Bounds on ground-state correlations in the attractive Hubbard model on a chain with pentagons and four sites per cell at n = 1

Spin-½ electrons move on an infinite one-dimensional lattice with sites A, B, C and D in each cell. Each cell's bonds, with the far end's cell offset in brackets, are of three types:
  α: A–C, B–D
  β: B–C, C–B(1)
  γ: A–A(1), D–D(1)
Each site has three bonds.

  H = −Σ_bonds t T_ij + Σ_sites U d_i,

with T_ij = Σ_σ (c†_iσ c_jσ + h.c.), n_i = n_i↑ + n_i↓ and d_i = n_i↑ n_i↓. Here t = 1 and U = −6. There is n = 1 electron per site, and e is the ground-state energy per site. What can be proved about ⟨d(C0)⟩ and ⟨T(A0,A1)⟩ and about other local means, in any ground state averaged over the translations and point symmetries of H? Sites are named by position, so B1 is site B of cell 1.

Bounds and proved ranges are rounded outwards (lower ends down, upper ends up), and a tiny safety margin can shift even round values. Percentages and ratios come from the printed numbers.

Averaging also over spin rotations changes none of the means bounded here. The state's expectation values (moments) have the given density, and obey four more kinds of constraint. Minimizing and maximizing a mean over all symmetric moments that do so is a semidefinite program, whose dual certifies the range.

Positivity: ⟨O†O⟩ ≥ 0 for every O on one bond, and for all linear combinations of the following. Operators are taken from windows: those of radius 0 and 1, counted in bonds, around the sites A0 C0 A1 B1 C1 hold 5 and 10 sites. The largest supplies c_i; b_i. That of radius 0 supplies S_i; {n_i, n_i²}; c_i c_i; c†_i c_j; c_i c_j; ñ_i c_j; S_i c_j; c†_i c_j c_j; S_i S_j; S_i c_l; ñ_i c_l. Here a pair i, j is a bond; l is two bonds from i; ñ_i = n_i − 1; b_iσ = (2n_i,−σ − 1)c_iσ; S is the spin. Adjoints and all spin components are included. Positivity is also imposed for all O on the sites A0 B0 C0, B0 C0 B1, A0 C0 A1 and A0 A1 A2. These involve 748 moments and give e ≥ −3.680.

Energy: a ground state lies below every trial state. Uncorrelated sites, filled at random so as to minimize just the on-site terms, have energy −3. A BCS state (on-site pair amplitudes up to 0.42) gives e ≤ −3.473. Matrix-product states of bond dimension 16, 40 and 100 give e ≤ −3.468, −3.516 and −3.546. So the moments' energy is held below −3.546.

Stationarity: ⟨[H, O]⟩ = 0 for every number-conserving O. A search among O of low degree gave 18 independent equations with no new moments, raising the bound to −3.679. Of five simple examples, the three most violated without stationarity follow. We write P_ij = c†_i↑ c†_i↓ c_j↓ c_j↑ + h.c., X_ij = Σ_σ (c†_iσ c_jσ + h.c.) n_i,−σ, Y_ij = Σ_σ (c†_iσ c_jσ + h.c.)(n_i,−σ − n_j,−σ)², S_ij = ½ c†_i σ c_j + h.c. (σ being the Pauli matrices) and R_kij = c†_k↑ c†_k↓ (c_i↓ c_j↑ + c_j↓ c_i↑) + h.c.
O = Σ_σ n_i,−σ c†_iσ c_jσ − h.c., with i = C0, j = A0, gives after merging equivalent terms
  4⟨d(B0)⟩ − ⟨n(A0) n(C0)⟩ + 4⟨S(A0)·S(C0)⟩ + 2⟨P(A0,C0)⟩ + 3⟨X(A0,C0)⟩ − 3⟨X(C0,A0)⟩ − 3⟨Y(A0,C0)⟩ + 2⟨X(C0,A1)⟩ − ⟨n(C0) T(A0,B0)⟩ + 4⟨S(C0)·S(A0,B0)⟩ + 2⟨R(C0,A0,B0)⟩ = 0.
From the best trial state's unrounded means these terms are about 1.745, −0.669, −0.138, 0.913, 1.069, −1.097, −1.834, −0.102, 0.172, −0.267 and 0.214, with sum 0.006. Without stationarity, the moments found at the lowest and highest ⟨d(C0)⟩ make it −0.63 and 0.86.
O = Σ_σ c†_iσ c_jσ − h.c., with i = C0, j = A0, gives after merging equivalent terms
  −2⟨n(A0)⟩ + 2⟨n(B0)⟩ − 2⟨T(A0,B0)⟩ + 6⟨X(A0,C0)⟩ − 6⟨X(C0,A0)⟩ + 2⟨T(C0,A1)⟩ = 0.
From the best trial state's unrounded means these terms are about −1.964, 2.036, 0.070, 2.139, −2.194 and −0.086, with sum 0.001. Without stationarity, the moments found at the lowest and highest ⟨d(C0)⟩ make it −0.60 and 0.85.
O = Σ_σ n_i,−σ c†_iσ c_jσ − h.c., with i = C0, j = B0, gives after merging equivalent terms
  4⟨d(B0)⟩ + ⟨X(B0,A0)⟩ − ⟨n(B0) n(C0)⟩ + 4⟨S(B0)·S(C0)⟩ + 2⟨P(B0,C0)⟩ − 3⟨Y(B0,C0)⟩ + ⟨X(B0,B1)⟩ − 0.5⟨n(C0) T(A0,B0)⟩ + 2⟨S(C0)·S(A0,B0)⟩ + ⟨R(C0,A0,B0)⟩ − 0.5⟨n(C0) T(B0,B1)⟩ + 2⟨S(C0)·S(B0,B1)⟩ + ⟨R(C0,B0,B1)⟩ = 0.
From the best trial state's unrounded means these terms are about 1.7445, −0.0531, −0.7700, −0.1210, 0.8025, −1.6339, −0.0551, 0.0861, −0.1337, 0.1071, 0.0871, −0.1216 and 0.0954, with sum 0.0343. Without stationarity, the moments found at the lowest and highest ⟨d(C0)⟩ make it −0.65 and 0.30.

Stability: the state is a ground state of H − μN for some chemical potential μ, so ⟨O†[H − μN, O]⟩ ≥ 0. This is imposed for linear combinations of one-site operators from the window of radius 0. Since μ is unknown, they have to conserve N. For Hermitian O it is the sum rule ⟨[O, [H, O]]⟩ ≥ 0:
  O = d(C0) gives ⟨X(C0,A0)⟩ + 2⟨X(B0,C0)⟩ ≥ 0;
  O = n(C0) gives ⟨T(A0,C0)⟩ + 2⟨T(B0,C0)⟩ ≥ 0.

The table has the proved ranges as constraints are added, and then as some are weakened again.
constraints | ⟨d(C0)⟩ | ⟨T(A0,A1)⟩ | seconds
single bonds and energy | 0.015 to 0.888 | −0.909 to 2.000 | 0.2
positivity and energy | 0.205 to 0.672 | 0.219 to 1.277 | 4
+ stationarity | 0.238 to 0.629 | 0.252 to 1.118 | 4
+ stability | 0.238 to 0.629 | 0.252 to 1.118 | 4
all four, with the mean-field ceiling −3.473 | 0.182 to 0.696 | 0.078 to 1.150 | 4
no energy ceiling | 0.000 to 0.930 | −0.229 to 1.187 | 4
no energy ceiling and no stability | 0.000 to 0.934 | −1.190 to 1.187 | 4
For ⟨d(C0)⟩, stationarity narrows the range by 16%. With no ceiling it is 2.4 times as wide. For ⟨T(A0,A1)⟩, stationarity narrows the range by 18%. With no ceiling it is 1.6 times as wide, and there stability cuts 40% of the range.

With all constraints, the proved ranges are these, beside uncertified values.
mean | bonds apart | proved range | best trial state | mean field
⟨n(C0)⟩ | 0 | 0.629 to 1.392 | 1.018 | 1.006
⟨n(A0)⟩ | 0 | 0.608 to 1.371 | 0.982 | 0.994
⟨d(C0)⟩ | 0 | 0.238 to 0.629 | 0.436 | 0.433
⟨d(A0)⟩ | 0 | 0.220 to 0.618 | 0.420 | 0.426
⟨T(A0,A1)⟩ | 1 | 0.252 to 1.118 | 0.615 | 0.598
⟨T(C0,B1)⟩ | 1 | 0.233 to 1.064 | 0.639 | 0.597
⟨T(A0,C0)⟩ | 1 | 0.151 to 1.151 | 0.705 | 0.597
⟨T(A0,B1)⟩ | 2 | −0.345 to 0.275 | −0.035 | −0.025
⟨S(A0)·S(A1)⟩ | 1 | −0.106 to 0.001 | −0.029 | −0.034
⟨S(A0)·S(C0)⟩ | 1 | −0.082 to 0.009 | −0.035 | −0.033
⟨S(C0)·S(B1)⟩ | 1 | −0.093 to 0.001 | −0.030 | −0.033
⟨n(A0) n(C0)⟩ | 1 | 0.163 to 1.515 | 0.669 | 0.955
⟨n(A0) n(A1)⟩ | 1 | 0.061 to 1.897 | 0.698 | 0.943
⟨n(C0) n(B1)⟩ | 1 | 0.066 to 1.925 | 0.770 | 0.967
⟨n(A0) n(C1)⟩ | 2 | 0.321 to 1.751 | 1.038 | 1.001
⟨P(A0,C0)⟩ | 1 | −0.469 to 0.815 | 0.457 | 0.404

The sign of the spin correlation is left open for ⟨S(A0)·S(A1)⟩, ⟨S(A0)·S(C0)⟩ and ⟨S(C0)·S(B1)⟩. The ranges exclude none of the mean-field values. The energy itself is known to 24% of the 0.546 gained over the uncorrelated sites: −3.679 ≤ e ≤ −3.546.